Combining N-representability conditions on a budget: the valence electrons of GaCl at 1.91 Å

GaCl, with its nuclei 1.91 Å apart along z. We keep 10 electrons in 8 localized RHF/def2-SVP orbitals, and freeze the other 38. Filled in the mean field: 1 = sp(Cl), 2 = s(Ga), 3 = px(Cl), 4 = py(Cl), 5 = σ(Ga–Cl). Empty: 6 = px(Ga), 7 = py(Ga), 8 = σ*(Ga–Cl).

H = Σ h_pq E_pq + ½ Σ (pq|rs)(E_pq E_rs − δ_qr E_ps), where E_pq = a_p†a_q + b_p†b_q, and a and b annihilate up and down electrons. Our bounds are for this finite model, defined by these rounded integrals, with h_pq = h_qp, (pq|rs) = (qp|rs) = (rs|pq) and all others zero. Repulsion integrals under 8 were replaced by their mean field. All energies are in millihartree.
h11 = −4342, h22 = −2513, h33 = −4071, h44 = −4071, h55 = −4714, h66 = −2440, h77 = −2440, h88 = −2740, h12 = 39, h15 = −291, h18 = 58, h25 = −132, h28 = −387, h36 = 355, h47 = 355, h58 = 505
(11|11) = 633, (11|22) = 180, (11|33) = 475, (11|44) = 475, (11|55) = 414, (11|66) = 220, (11|77) = 220, (11|88) = 285, (22|22) = 378, (22|33) = 210, (22|44) = 210, (22|55) = 260, (22|66) = 315, (22|77) = 315, (22|88) = 289, (33|33) = 502, (33|44) = 448, (33|55) = 486, (33|66) = 251, (33|77) = 240, (33|88) = 314, (44|44) = 502, (44|55) = 486, (44|66) = 240, (44|77) = 251, (44|88) = 314, (55|55) = 655, (55|66) = 287, (55|77) = 287, (55|88) = 386, (66|66) = 312, (66|77) = 278, (66|88) = 276, (77|77) = 312, (77|88) = 276, (88|88) = 310
(13|13) = 63, (14|14) = 63, (15|15) = 14, (16|16) = 10, (17|17) = 10, (18|18) = 16, (26|26) = 64, (27|27) = 64, (28|28) = 40, (34|34) = 27, (35|35) = 71, (36|36) = 27, (38|38) = 14, (45|45) = 71, (47|47) = 27, (48|48) = 14, (58|58) = 60, (67|67) = 17, (68|68) = 20, (78|78) = 20
(11|15) = 30, (11|18) = 34, (11|28) = 42, (11|36) = −80, (11|47) = −80, (11|58) = −80, (22|15) = −13, (22|18) = −26, (22|28) = −19, (22|36) = 26, (22|47) = 26, (22|58) = 30, (33|15) = 28, (33|28) = 48, (33|36) = −66, (33|47) = −55, (33|58) = −80, (44|15) = 28, (44|28) = 48, (44|36) = −55, (44|47) = −66, (44|58) = −80, (55|12) = −14, (55|18) = −27, (55|25) = 16, (55|28) = 64, (55|36) = −41, (55|47) = −41, (55|58) = −96, (66|18) = −21, (66|28) = 13, (66|36) = 17, (66|47) = 11, (66|58) = 13, (77|18) = −21, (77|28) = 13, (77|36) = 11, (77|47) = 17, (77|58) = 13, (88|12) = −8, (88|18) = −20, (88|25) = 9, (88|28) = 21, (88|58) = −19
(13|16) = −23, (13|35) = 39, (13|56) = −9, (14|17) = −23, (14|45) = 39, (14|57) = −9, (15|36) = −13, (15|47) = −13, (15|58) = −13, (16|35) = −18, (17|45) = −18, (23|26) = 13, (24|27) = 13, (25|28) = 13, (26|35) = 17, (26|38) = 8, (26|68) = 16, (27|45) = 17, (27|48) = 8, (27|78) = 16, (35|38) = −13, (35|68) = 21, (36|47) = 21, (36|58) = 29, (45|48) = −13, (45|78) = 21, (47|58) = 29

What is the best lower bound on the energy E of the lowest singlet that we can find, if the conditions that we add to P, Q and G may cost 2000 in all? The variational 2-RDM (two-electron reduced density matrix) lower bound, or bootstrap, is a semidefinite program. Its unknowns are the one- and two-body moments (expectation values), and it minimizes ⟨H⟩ under conditions that the true state meets. The moments that it finds, the minimizer, need not be those of any state. They can be taken real, and averaged over spin rotations and the changes of orbitals' signs that leave H unchanged. We start with the sum rules ⟨N⟩ = 10, ⟨E_pq N⟩ = 10⟨E_pq⟩ and ⟨S²⟩ = 0, and with ⟨O†O⟩ ≥ 0 for every O that removes two electrons (the P condition), adds two (Q) or moves one (G).

For orbital 1, say, n1 = E11, m1 = 2 − n1, S1 is its spin, and z1, s1 and d1 project on zero, single and double occupation. A configuration lists the number of electrons in each orbital. The upper bound comes from a truncated configuration-interaction (CI) trial state, here multireference CISD (up to two electrons moved from 22222000, 20222200 or 20222020), at −22820.980. Its main configurations, with their weights rounded down, are 22222000 96.1%, 20222200 1.2%, 20222020 1.2%, 22112110 0.17%, 22121101 0.16%, 22211011 0.16%. We build several such states with the help of full CI, which is affordable here, and pick one with a small error. Full CI also guides the search, by showing how much is left to gain. Numbers are computed in floating point unless they are called proved. Proved bounds are rounded outwards. Unproved energies and gains can be off by 1 in their last digit, as we round them so that they add up. Working uses the printed numbers, an expectation value given without working uses the unrounded moments, and a 0 may be a small number rounded.

P, Q and G give −22824.356, which leaves a gap of 3.376. We show a few of the moments, rounded, in units of 10⁻⁴. We mostly pick ones that differ a lot from the trial state's, or that a test below depends on.
moment | meaning | trial state | minimizer
m3 | holes in px(Cl) | 66 | 122
m2m3 | holes in s(Ga) times holes in px(Cl) | 8 | 139
m2m4 | holes in s(Ga) times holes in py(Cl) | 8 | 139
m2n8 | holes in s(Ga) times electrons in σ*(Ga–Cl) | 70 | 173
m5n8 | holes in σ(Ga–Cl) times electrons in σ*(Ga–Cl) | 72 | 104
E85² | a pair from σ(Ga–Cl) to σ*(Ga–Cl) | −593 | −764
E73E64 | electrons from px(Cl) to py(Ga) and from py(Cl) to px(Ga) | 437 | 821
Against the trial state, the minimizer changes the terms of H that move no electrons by +6.61. Among the others, it saves most on moving two electrons from px(Cl) and py(Cl) to px(Ga) and py(Ga) (−1.40), then a pair from σ(Ga–Cl) to σ*(Ga–Cl) (−1.03), then an electron from px(Cl) to px(Ga) (−0.82).
With K = n6 + n7 + n8 electrons excited, ⟨K(K − 1)⟩/⟨K⟩ would be 1 for double excitations alone. It is 0.99 in the trial state and 1.60 in the minimizer, whose excitations come in larger bunches.

Erdahl's T1 condition is ⟨O†O + OO†⟩ ≥ 0 for any sum O of products of three annihilators. The three-body terms cancel. T2 is like T1, but for products of a creator followed by two annihilators. The negative eigenvalues of the whole T1 matrix, over spin orbitals, add up to −857 in those units, with most weight on products of the orbitals 267 (16%), 258 (10%), 226 (7%) and 227 (7%). Those of T2 add up to −4910, led by 2†36 (3%), 2†47 (3%), 2†37 (3%) and 2†46 (3%).

To find the numbered tests, we scan thousands of simple inequalities at the minimizer, and pick a few that it breaks, favouring short ones with a large estimated gain.

(1) An odd number of electrons in sp(Cl), s(Ga), σ(Ga–Cl) and σ*(Ga–Cl) leaves a net spin. With Y = m1 + m2 + m5 − n8 − 1 and T = S1 + S2 + S5 + S8, Y + 2Tz is odd, so its square is at least 1, and averaging over rotations gives 3Y² + 4T² ≥ 3.
⟨Y²⟩ = ⟨1 − m1 − m2 − m5 + 3 n8 + 2 z1 + 2 z2 + 2 z5 + 2 d8 + 2 m1m2 + 2 m1m5 − 2 m1n8 + 2 m2m5 − 2 m2n8 − 2 m5n8⟩ = 10000 − 11 − 572 − 81 + 3(144) + 2(2) + 2(275) + 2(16) + 2(49) + 2(4) + 2(3) − 2(14) + 2(26) − 2(173) − 2(104) = 9936
⟨T²⟩ = ⟨¾ s1 + ¾ s2 + ¾ s5 + ¾ s8 + 2 S1·S2 + 2 S1·S5 + 2 S1·S8 + 2 S2·S5 + 2 S2·S8 + 2 S5·S8⟩ = ¾(6) + ¾(22) + ¾(49) + ¾(45) + 2(−1) + 2(−1) + 2(−2) + 2(−9) + 2(−3) + 2(−26) = 7.5
⟨3Y² + 4T² − 3⟩ = 3(9936) + 4(7.5) − 30000 = −162, which is impossible. The trial state gives 80. Mixing in 162/242 ≈ 67% of the trial state would repair it, so alone it can close at most that much of the gap.

(2) An odd number of electrons in s(Ga), σ(Ga–Cl) and σ*(Ga–Cl) leaves a net spin. With Y = m2 + m5 − n8 − 1 and T = S2 + S5 + S8, Y + 2Tz is odd, so 3Y² + 4T² ≥ 3.
⟨Y²⟩ = ⟨1 − m2 − m5 + 3 n8 + 2 z2 + 2 z5 + 2 d8 + 2 m2m5 − 2 m2n8 − 2 m5n8⟩ = 10000 − 572 − 81 + 3(144) + 2(275) + 2(16) + 2(49) + 2(26) − 2(173) − 2(104) = 9957
⟨T²⟩ = ⟨¾ s2 + ¾ s5 + ¾ s8 + 2 S2·S5 + 2 S2·S8 + 2 S5·S8⟩ = ¾(22) + ¾(49) + ¾(45) + 2(−9) + 2(−3) + 2(−26) = 11
⟨3Y² + 4T² − 3⟩ = 3(9957) + 4(11) − 30000 = −85, which is impossible. The trial state gives 122. So alone it can close at most 85/207 ≈ 41% of the gap.

T2′ extends T2 by letting each of its two squares add its own single annihilators, on any of the same orbitals, to O. Braces limit O to some orbitals. Three sets in braces give the orbitals for each of O's three factors. Doublet or quartet limits O to that spin. We can ask that a few orbitals have a positive reduced density matrix, with only the electron numbers and spins that the other orbitals can complete. Its higher moments are new unknowns, shared with any other condition on those orbitals.
A condition's cost is its number of Lagrange multipliers: one for an equation or inequality, and r(r + 1)/2 for each spin block with r rows, which makes 6304 for P, Q and G. Its least eigenvalue is that of its matrix at the current minimizer, in the moments' units, with a row for each distinct product of operators. Its gain is the rise in the bound when we add it and solve again. A density matrix has a row for each allowed state. Higher moments are chosen to make the least eigenvalue as large as possible, even where kept conditions share them.
These are the candidates, each tried on its own. Some come from the tests. The others are of types drawn at random, with any orbitals picked from many choices for a large estimated gain, at this minimizer or at the one with another candidate added.
condition | cost | least eigenvalue | gain
(a) (1) alone | 1 | – | 0.046
(b) (2) alone | 1 | – | 0.014
(c) T1 on {2,3,5,6} | 220 | −4.0 | 0.003
(d) density matrices of {2,5,8}, {2,6,8} and {2,7,8} | 315 | −0.78 | 0.310
(e) density matrices of {1,2,5}, {2,5,8} and {5,6,8} | 315 | −0.76 | 0.262
(f) T2′ on {2,6}†{2,3}{3,6,8} | 520 | −17 | 0.155
(g) quartet T1 on {2,3,4,5,6,7,8} | 630 | −10 | 0.172
(h) quartet T2 on {2,4,6,7,8}†{2,4,6,7}{3,4,6,7} | 1275 | −14 | 0.572

Do the gains add? We try some pairs.
conditions | cost | sum of their gains | gain together
(a) and (b) | 2 | 0.060 | 0.046
(a) and (c) | 221 | 0.049 | 0.048
(a) and (g) | 631 | 0.218 | 0.172
(a) and (h) | 1276 | 0.618 | 0.572
(b) and (c) | 221 | 0.017 | 0.017
(b) and (e) | 316 | 0.276 | 0.262
(c) and (d) | 535 | 0.313 | 0.312
(c) and (f) | 740 | 0.158 | 0.181
(c) and (g) | 850 | 0.175 | 0.175
(d) and (f) | 835 | 0.465 | 0.406
(d) and (g) | 945 | 0.482 | 0.386
(f) and (g) | 1150 | 0.327 | 0.286
Of these pairs, (d) and (g) overlap most, by 0.096. (c) and (f) help each other most, by 0.023.

These are all the combinations that fit the budget and leave no room for another candidate.
conditions | cost | sum of their gains | gain together
(a), (b), (c), (d), (e) and (f) | 1372 | 0.790 | 0.456
(a), (b), (c), (d), (e) and (g) | 1482 | 0.807 | 0.402
(a), (b), (c), (d), (f) and (g) | 1687 | 0.700 | 0.498
(a), (b), (c), (d) and (h) | 1812 | 0.945 | 0.834
(a), (b), (c), (e), (f) and (g) | 1687 | 0.652 | 0.479
(a), (b), (c), (e) and (h) | 1812 | 0.897 | 0.842
(a), (b), (d), (e), (f) and (g) | 1782 | 0.959 | 0.503
(a), (b), (d), (e) and (h) | 1907 | 1.204 | 0.835
(a), (b), (f) and (h) | 1797 | 0.787 | 0.575
(a), (b), (g) and (h) | 1907 | 0.804 | 0.645
(c), (d), (e), (f) and (g) | 2000 | 0.902 | 0.509
We keep (a), (b), (c), (e) and (h). Adding up the separate gains would have chosen (a), (b), (d), (e) and (h), and lost 0.007.

The gap is now 2.534. What is still wrong with the minimizer?
moment | meaning | trial state | minimizer
n6 | electrons in px(Ga) | 320 | 380
m2m3 | holes in s(Ga) times holes in px(Cl) | 8 | 78
n7n8 | electrons in py(Ga) times electrons in σ*(Ga–Cl) | 24 | 94
E63 | an electron from px(Cl) to px(Ga) | 419 | 408
E63E74 | electrons from px(Cl) to px(Ga) and from py(Cl) to py(Ga) | −817 | −1110
Against the trial state, the minimizer changes the terms of H that move no electrons by +5.92. Among the others, it saves most on moving two electrons from px(Cl) and py(Cl) to px(Ga) and py(Ga) (−1.23), then an electron from px(Cl) to px(Ga) (−0.79), then an electron from py(Cl) to py(Ga) (−0.76).
⟨K(K − 1)⟩/⟨K⟩ is 1.36, against 0.99 in the trial state.

The negative eigenvalues of T1 add up to −410, led by 267 (16%), 226 (7%), 227 (6%) and 258 (6%). Those of T2 add up to −2325, led by 8†67 (3%), 2†47 (3%), 7†58 (3%) and 2†36 (3%).

Leaving out each addition in turn would lose 0.010, 0.000, 0.007, 0.262 and 0.559. So (2) could now be dropped. For comparison, P, Q and G would leave 1.787 with all of T1 at a cost of 15792, or 0.774 with all of T2′ at a cost of 164856.

For the conditions that we kept, the Lagrange multipliers write H as a constant plus terms with nonnegative expectation values (a sum-of-squares certificate, too long to print). Rounding them and the trial state, checking in exact arithmetic and rounding the result outwards proves −22823.515 ≤ E ≤ −22820.980.
Evaluating the certificate in the trial state shows where the remaining gap is, rounded so as to add up: 0.105 in P, 0.684 in Q, 1.259 in G, 0.039 in (1), 0.019 in T1 on {2,3,5,6}, 0.141 in the density matrices of {1,2,5}, {2,5,8} and {5,6,8} and 0.287 in quartet T2 on {2,4,6,7,8}†{2,4,6,7}{3,4,6,7}. The other condition has under 0.001. Full CI gives −22821.709, so 0.729 of the gap is the trial state's own error.